Barta's bound for the Heisenberg model on a 7-site fragment of the body-centred cubic lattice

For 7 spins 1/2, H = Σ Sᵢ·Sⱼ over 8 bonds: 1–2, 2–3, 2–4, 3–5, 3–6, 4–5, 4–6, 5–7. Bound the lowest energy E with total Sᶻ = 1/2, and the step from E to the lowest energy with Sᶻ = 3/2.

Bounds are rounded outwards (lower ones down, upper ones up) unless marked “about”. Errors and the step's range come from the printed bounds.

Rotating the sublattice {2,5,6} by π about z (Marshall) makes every exchange element −1/2, so E ≥ min Hψ/ψ for any ψ > 0 on the 35 configurations with 3 spins down. By Lieb–Mattis the ground state has spin (4 − 3)/2 = 1/2, so E is its energy. If a counts antiparallel bonds, ψ = 1 has Hψ/ψ = 2 − a. As a is at most 8 and averages 8×2×3×4/(7×6) = 32/7, −6 ≤ E ≤ −2.571.

Take ψ = tᵃ with t = 1.32. Exchanging an antiparallel bond's spins adds −½t^(the change in a) to the diagonal energy. The worst configuration at each a:
a | configurations | down spins of the worst | Hψ/ψ
8 | 1 | {2,5,6} | −2 − ½(2t⁻² + 2t⁻³ + 4t⁻⁴) ≥ −3.668
7 | 2 | {1,3,4} | −1.5 − ½(3t⁻² + 2t⁻³ + 2t⁻⁴) ≥ −3.126
6 | 2 | {1,5,6} | −1 − ½(t² + 2t⁻¹ + 3t⁻²) ≥ −3.490
5 | 12 | {2,3,5} | −0.5 − ½(t³ + 4) ≥ −3.650
4 | 12 | {2,3,6} | −½(t⁴ + t + 2) ≥ −3.178
3 | 6 | {1,2,3} | 0.5 − ½(t⁴ + t² + t) ≥ −2.550
So E ≥ −3.668. Raising t worsens the row a = 5, and lowering it a = 8. Numerically, those values of a hold 27% and 35% of the true state's weight.

For comparison, H is the sum of the stars of 2 and 3 bonds around {2,5,6}, with the minima −(2 + 2)/4 and −(3 + 2)/4, so E ≥ −1 − 2×1.25 = −3.5.

The eigenvector certifies −3.29845 ≤ E ≤ −3.29844. Barta's and Rayleigh's bounds, each optimized, with parameters counted after symmetry and errors relative to that upper end:
  tᵃ (1 parameter): −3.658 (11%) and −3.161 (4.2%)
  a factor per bond and site (6 parameters): −3.357 (1.8%) and −3.2918 (0.20%)
  + pairs at distance 2 (9 parameters): −3.350 (1.6%) and −3.2936 (0.15%)
  + all pairs (9 parameters): −3.350 (1.6%) and −3.2936 (0.15%)
Rayleigh's best t is about 1.426, and at its unrounded value Barta's bound is about −3.9.

With 2 spins down, such functions give [−2.444683, −2.444682]. So by them alone the step lies between −2.444683 + 3.2936 = 0.848917 and −2.444682 + 3.35 = 0.905318. That sector's eigenvector certifies [−2.444683, −2.444682], and the two eigenvectors narrow the difference to [0.853757, 0.853768].